Classical Heisenberg spins on the hcp lattice, with J₁, J₁′, J₂, J₄′ and J₅

The infinite hcp lattice consists of the integer points (x, y, z) with x − y ≡ 0 mod 3 for even z and x − y ≡ 1 mod 3 for odd z, with metric R² = x² + xy + y² + 2z². Each site has a classical unit vector S in three dimensions, and H = Σ J Sᵢ·Sⱼ, counting each pair once, with couplings labelled by symmetry class.

class | R² | example | pairs per site
1 | 3 | (0,0,0) to (1,1,0), Δz = 0 | 3
1′ | 3 | (0,0,0) to (1,0,1), Δz = ±1 | 3
2 | 6 | (0,0,0) to (0,2,1) | 3
4′ | 9 | (0,0,0) to (3,0,0), Δz = 0 | 3
5 | 11 | (0,0,0) to (1,1,2) | 6

Bound the ground-state energy per site, E₀, for (J₁, J₁′, J₂, J₄′, J₅) = (5, 5, 4, −1, −3), (12, 4, 2, 3, −1), (12, 12, 3, −8, 2) and (8, 5, 5, 5, −3).

Decimal bounds are rounded outwards (lower ones down, upper ones up). Gaps come from the printed bounds.

The Luttinger–Tisza method relaxes |S| = 1 on every site to ⟨|S|²⟩ = 1 on average. The energy is then a quadratic form in Fourier modes, so E₀ ≥ min λ(k), where λ is the lowest eigenvalue of Λ = ½ Σ J e^(ik·r), summed over the separations r from one sublattice to another. Here k·r = ux + vy + wz, and the sublattices are those of (0,0,0) and (1,0,1). The nonzero upper entries are
Λ₁₁ = Λ₂₂ = J₁(cos(2u−v) + cos(u+v) + cos(u−2v)) + J₄′(cos 3u + cos(3u−3v) + cos 3v) + J₅(cos(2u−v+2w) + cos(2u−v−2w) + cos(u+v+2w) + cos(u+v−2w) + cos(u−2v+2w) + cos(u−2v−2w))
Λ₁₂ = (1/2)J₁′(e^(i(u+w)) + e^(i(u−w)) + e^(i(−v+w)) + e^(i(−v−w)) + e^(i(−u+v+w)) + e^(i(−u+v−w))) + (1/2)J₂(e^(i(2u−2v+w)) + e^(i(2u−2v−w)) + e^(i(2v+w)) + e^(i(2v−w)) + e^(i(−2u+w)) + e^(i(−2u−w)))

Symmetric points of the zone, with some exact eigenvalues, are:
k₁ = (0°, 0°, 0°): 3J₁ − 3J₁′ − 3J₂ + 3J₄′ + 6J₅, 3J₁ + 3J₁′ + 3J₂ + 3J₄′ + 6J₅
k₂ = (0°, 0°, 90°): 3J₁ + 3J₄′ − 6J₅ (×2)
k₃ = (120°, 0°, 0°): (6J₄′ − 3J₁ − 6J₅)/2 (×2)
k₄ = (60°, −60°, 0°): J₁′ − J₁ − 3J₂ − J₄′ − 2J₅, 3J₂ − J₁ − J₁′ − J₄′ − 2J₅
k₅ = (120°, 0°, 90°): (6J₄′ + 6J₅ − 3J₁)/2 (×2)
k₆ = (120°, 60°, 90°): 2J₅ − J₁ − J₄′ (×2)

For (5, 5, 4, −1, −3), in terms of each class's mean C = ⟨Sᵢ·Sⱼ⟩, the energy per site is E = 15C₁ + 15C₁′ + 12C₂ − 3C₄′ − 18C₅ ≥ −63. A squared sum of the spins a, b, c, … of a cluster is never negative, and averaging it over the cluster's symmetry images constrains these means. Brackets give the classes of its pairs. Elaborate squares can do better than simple ones, but are listed only where they match the best bound from λ.
On the triangle a (0,0,0), b (−1,2,0), c (1,1,2) [ab in class 1; ac, bc in 5], ⟨|a + b − 2c|²⟩ = 6 + 2C₁ − 8C₅, so L₁ = 3 + C₁ − 4C₅ ≥ 0.
On the square a (0,0,0), b (1,1,0), c (−1,1,1), d (0,2,1) [ab, cd in 1; ac, bd in 1′; ad, bc in 2], ⟨|a + b + c + d|²⟩ = 4 + 4C₁ + 4C₁′ + 4C₂, so L₂ = 1 + C₁ + C₁′ + C₂ ≥ 0. So E + 33 = 3L₁ + 12L₂ + 3(1 + C₁′) + 3(1 − C₄′) + 6(1 − C₅) ≥ 0.
In floating point, λ = −33, 30, −3/2, −5, −39/2, −10 at the symmetric points. The least found is −33, at k₁.
Collinear spins at azimuth k·r + φ on the site at r (one φ for each sublattice), with k = (0°, 0°, 0°), φ = (0°, 180°), all at polar angle 90° (as whenever none is given), have C = (1, −1, −1, 1, 1) and E = −33. So E₀ = −33. Relative to the size of the upper bound, the gaps were 91% (bonds) and 0 (squares). The lower bound used only ⟨|S|²⟩ = 1, so it holds for every mode. The uniform mode has eigenvalue 21, so at magnetization M, E ≥ −33 + 54M², and a field h ≥ 108, which adds −hM, saturates the spins.

For (12, 4, 2, 3, −1), E = 36C₁ + 12C₁′ + 6C₂ + 9C₄′ − 6C₅ ≥ −69.
On the rhombus a (2,−1,0), b (0,0,0), c (3,0,0), d (1,1,0) [ab, ac, ad, bd, cd in 1; bc in 4′], ⟨|a + b + c + d|²⟩ = 4 + 10C₁ + 2C₄′, so L₃ = 2 + 5C₁ + C₄′ ≥ 0.
On the regular octahedron a (0,0,0), b (1,1,0), c (−1,2,0), d (1,0,1), e (−1,1,1), f (0,2,1) [ab, ac, bc, de, df, ef in 1; ad, ae, bd, bf, ce, cf in 1′; af, be, cd in 2], ⟨|a + b + c + d + e + f|²⟩ = 6 + 12C₁ + 12C₁′ + 6C₂, so L₄ = 1 + 2C₁ + 2C₁′ + C₂ ≥ 0.
On the tetrahedron a (0,0,0), b (3,0,0), c (0,3,0), d (1,1,2) [ab, ac, bc in 4′; ad, bd, cd in 5], ⟨|a + b + c − d|²⟩ = 4 + 6C₄′ − 6C₅, so L₅ = 2 + 3C₄′ − 3C₅ ≥ 0.
On the tetrahedron a (0,0,0), b (3,0,0), c (2,−1,2), d (1,1,2) [cd in 1; ab in 4′; ac, ad, bc, bd in 5], ⟨|c + d − a − b|²⟩ = 4 + 2C₁ + 2C₄′ − 8C₅, so L₆ = 2 + C₁ + C₄′ − 4C₅ ≥ 0. So E + 19 = (75/16)L₃ + 6L₄ + (5/4)L₅ + (9/16)L₆ ≥ 0.
Here λ = 21, 51, −6, −15, −12, −17 at the symmetric points. The least found is −69/4, at k = (120°, 60°, 75.5°). A grid of N steps along each reciprocal period misses at most B(2π/N)²/8, where B sums bounds on Λ's second derivatives in those phases. With B = 237/2, the grids N = 8, 64, 8192 (refined only where needed, in interval arithmetic) have the least λ = −17.1796, −17.2498, −69/4, and so prove E₀ ≥ −26.4, −17.40, −17.2501, in 0.9 s.
Coplanar spins with k = (180°, 0°, 104.5°), φ = (0°, 0°) have C = (−1/3, 0.0834600, −0.2503800, −1/3, 0.2915399) and E ≤ −17.2499. So −17.2501 ≤ E₀ ≤ −17.2499. The gaps were 300% (bonds), 10% (squares) and 0.0012% (Luttinger–Tisza, all from the grid and rounding).

For (12, 12, 3, −8, 2), E = 36C₁ + 36C₁′ + 9C₂ − 24C₄′ + 12C₅ ≥ −117.
On (0,0,0), (1,1,0), (−1,2,0) [all pairs in class 1], ⟨|a + b + c|²⟩ = 3 + 6C₁, so L₇ = 1 + 2C₁ ≥ 0.
On the tetrahedron a (1,0,−1), b (0,0,0), c (0,3,0), d (2,1,1) [ab in 1′; cd in 2; ac, bd in a further class 4, with R² = 9; bc in 4′; ad in 5], ⟨|a + b − c + d|²⟩ = 4 + 2C₁′ − 2C₂ − 2C₄′ + 2C₅, so L₈ = 2 + C₁′ − C₂ − C₄′ + C₅ ≥ 0.
On the sites of L₁, L₉ = ⟨|a + b + c|²⟩ = 3 + 2C₁ + 4C₅ ≥ 0. So E + 51 = 15L₄ + (3/2)L₇ + 6L₈ + (3/2)L₉ + 18(1 − C₄′) ≥ 0.
Here λ = −21, 0, −48, −11, −36, 0 at the symmetric points. The least found is −48.3198, at k = (116.5°, 0°, 0°). With B = 861/4, the grids N = 8, 64, 8192 have the least λ = −43.9117, −48.2498, −48.3198, and so prove E₀ ≥ −60.6, −48.51, −48.3199, in 0.4 s.
Coplanar spins with k = (116.5°, 0°, 0°), φ = (0°, 180°) have C = (−0.498070, −0.035868, 0.067877, 0.988837, −0.498070) and E ≤ −48.3198. So −48.3199 ≤ E₀ ≤ −48.3198. The gaps were 142% (bonds), 5.5% (squares) and 0.00021% (Luttinger–Tisza, all from the grid and rounding).

For (8, 5, 5, 5, −3), E = 24C₁ + 15C₁′ + 15C₂ + 15C₄′ − 18C₅ ≥ −87.
On the centred triangle a (0,0,0), b (3,0,0), c (1,1,0), d (0,3,0) [ac, bc, cd in 1; ab, ad, bd in 4′], ⟨|a + b + c + d|²⟩ = 4 + 6C₁ + 6C₄′, so L₁₀ = 2 + 3C₁ + 3C₄′ ≥ 0.
On a (0,0,0), b (3,0,0), c (1,0,1), d (0,2,1), e (2,−1,2) [cd in 1; ac, ce in 1′; ad, bc in 2; bd, de in 4; ab in 4′; ae, be in 5], L₁₁ = ⟨|a + b + c + d − e|²⟩ = 5 + 2C₁ + 4C₂ + 2C₄′ − 4C₅ ≥ 0.
On a (0,0,0), b (3,0,0), c (1,1,0), d (1,0,1), e (0,2,1), f (2,−1,2) [ac, bc, de in 1; ad, cd, ce, df in 1′; ae, bd in 2; be, ef in 4; ab in 4′; af, bf, cf in 5], ⟨|a + b + c + d + e − f|²⟩ = 6 + 6C₁ + 4C₁′ + 4C₂ + 2C₄′ − 6C₅, so L₁₂ = 3 + 3C₁ + 2C₁′ + 2C₂ + C₄′ − 3C₅ ≥ 0. So E + 405/16 = (21/4)L₄ + 2L₅ + (11/8)L₁₀ + (21/16)L₁₁ + (9/4)L₁₂ ≥ 0.
Here λ = −9, 57, 12, −17, −6, −19 at the symmetric points. The least found is −253/12, at k = (−60°, 60°, 65.4°). With B = 1049/6, the grids N = 8, 64, 8192 have the least λ = −21.0695, −21.0819, −21.0833, and so prove E₀ ≥ −34.6, −21.30, −21.0834, in 0.7 s.
Coplanar spins with k = (0°, 180°, 65.4°), φ = (0°, 180°) have C = (−1/3, 0.13876, −0.41628, −1/3, 0.21781) and E ≤ −21.0833. So −21.0834 ≤ E₀ ≤ −21.0833. The gaps were 313% (bonds), 20% (squares) and 0.00047% (Luttinger–Tisza, all from the grid and rounding).